Four electrons in a tilted box with a barrier, in one dimension

Four electrons (ħ = m = 1) move in the continuum between hard walls at x = ±6, in the potential v(x) = 0.05x + 0.5χ[0, 1], where χ is 1 on its interval and 0 elsewhere. They have the softened Coulomb repulsion w(r) = 1/√(r² + 0.25). E is the lowest singlet, and E′ the lowest triplet.

Bounds, including those on w, one-electron levels and Onsager's cost, are rounded outwards (lower ones down, upper ones up). Gaps come from the printed numbers.

The lowest one-electron levels are:
orbital | free wavenumber | energy to first order in v | certified at least
1 | (1/12)π | 0.034 + 0.081 | −0.038
2 | (1/6)π | 0.137 + 0.007 | 0.224
3 | (1/4)π | 0.308 + 0.068 | 0.329
4 | (1/3)π | 0.548 + 0.024 | 0.637
5 | (5/12)π | 0.857 + 0.050 | 0.878
Dropping w gives E ≥ −2 × 0.038 + 2 × 0.224 = 0.372, and w ≥ w(12) ≥ 0.083 for each of six pairs raises that to 0.870.

Onsager: w is positive definite, so the four electrons with countercharges 0.7, 0.9, 0.7 and 0.6 at −4.5, −2.25, 1.5 and 4 have energy ≥ 0, self-terms included. In place of their repulsion, v gains 0.7w(|x + 4.5|) + 0.9w(|x + 2.25|) + 0.7w(|x − 1.5|) + 0.6w(|x − 4|), at a cost of ½(4 + 0.7² + 0.9² + 0.7² + 0.6²)w(0) + 0.63w(2.25) + 0.42w(2.5) + 0.63w(3.75) + 0.49w(6) + 0.54w(6.25) + 0.42w(8.5) ≤ 6.972. The new levels give E ≥ 2 × 1.560 + 2 × 1.707 − 6.972 = −0.438, worse than dropping w.

A preliminary trial state gives E ≤ 2.72. Bazley's inequality w ≥ P[P(w + c)⁻¹P]⁻¹P − c holds for any projection P and shift c > 0. If P keeps the orbital products with energy under the cutoff 2.72 + 6c, all others stay at or above 2.72, and a finite matrix gives the bound. Projected singly, the pairs in the orbitals (1,1,2,2), even or odd under exchange, would trade means for harmonic means:
pair | number | ⟨w⟩ | 1/⟨1/(w + 0.15)⟩ − 0.15
(1,1) even | 1 | 0.918 | 0.680
(1,2) odd | 3 | 0.462 − 0.151 ≈ 0.311 | 0.261
(1,2) even | 1 | 0.462 + 0.151 ≈ 0.613 | 0.362
(2,2) even | 1 | 0.601 | 0.370
First order is about 0.372 + 0.918 + 3 × 0.311 + 0.613 + 0.601 ≈ 3.437. The cutoff 3.62 keeps 181 singlets and gives 2.680. The best trial state's main configurations in the first eight orbitals have these uncertified weights.
orbitals | energy | in that matrix's lowest state | in the best trial state
(1,1,2,2) | −2 × 0.038 + 2 × 0.224 = 0.372 | 0.3259 | 0.3104
(1,1,2,3) | −2 × 0.038 + 0.224 + 0.329 = 0.477 | 0.3133 | 0.3064
(2,2,3,3) | 2 × 0.224 + 2 × 0.329 = 1.106 | 0.0625 | 0.0677
(1,1,2,4) | −2 × 0.038 + 0.224 + 0.637 = 0.785 | 0.0663 | 0.0644
(1,1,4,4) | −2 × 0.038 + 2 × 0.637 = 1.198 | 0.0329 | 0.0350
(1,1,2,5) | −2 × 0.038 + 0.224 + 0.878 = 1.026 | 0.0261 | 0.0261
(1,1,4,5) | −2 × 0.038 + 0.637 + 0.878 = 1.439 | 0.0176 | 0.0195
all others | – | 0.1554 | 0.1705

Rayleigh–Ritz gives upper bounds, and gaps are relative to w's effect, 2.32.
c | cutoff | states | lower | upper | gap | time
0.15 | 3.62 | 181 | 2.680 | 2.700 | 0.86% | 80 ms
0.5 | 5.72 | 504 | 2.6900 | 2.6961 | 0.26% | 0.18 s
1 | 8.72 | 1271 | 2.6931 | 2.6953 | 0.095% | 1.1 s
At the fixed cutoff 5.72, c = 0.025 gives 2.6866, c = 0.25 gives 2.6886, c = 0.5 gives 2.6900 and c = 0.55 gives only the omitted states' 5.72 − 6 × 0.55 = 2.42. Altogether 2.6931 ≤ E ≤ 2.6953.

The same method encloses the other states.
state | bound without w | main orbitals and weight | lower | upper | minus E
lowest triplet | 0.477 | (1,1,2,3), 36% | 2.7611 | 2.7650 | [0.0658, 0.0719]
lowest quintet | 1.152 | (1,2,3,4), 83% | 2.91718 | 2.91742 | [0.22188, 0.22432]
The ratio of the quintet's excitation energy to the triplet's lies in [3.08, 3.41].

Other repulsions give:
w | E | E′ − E
0.1/√(r² + 0.25) | [0.65829, 0.65904] | [0.08577, 0.08722]
0.25/√(r² + 0.25) | [1.0475, 1.0502] | [0.0768, 0.0823]
0.5/√(r² + 0.25) | [1.6428, 1.6477] | [0.0740, 0.0837]
1.5/√(r² + 0.25) | [3.6111, 3.6156] | [0.0420, 0.0517]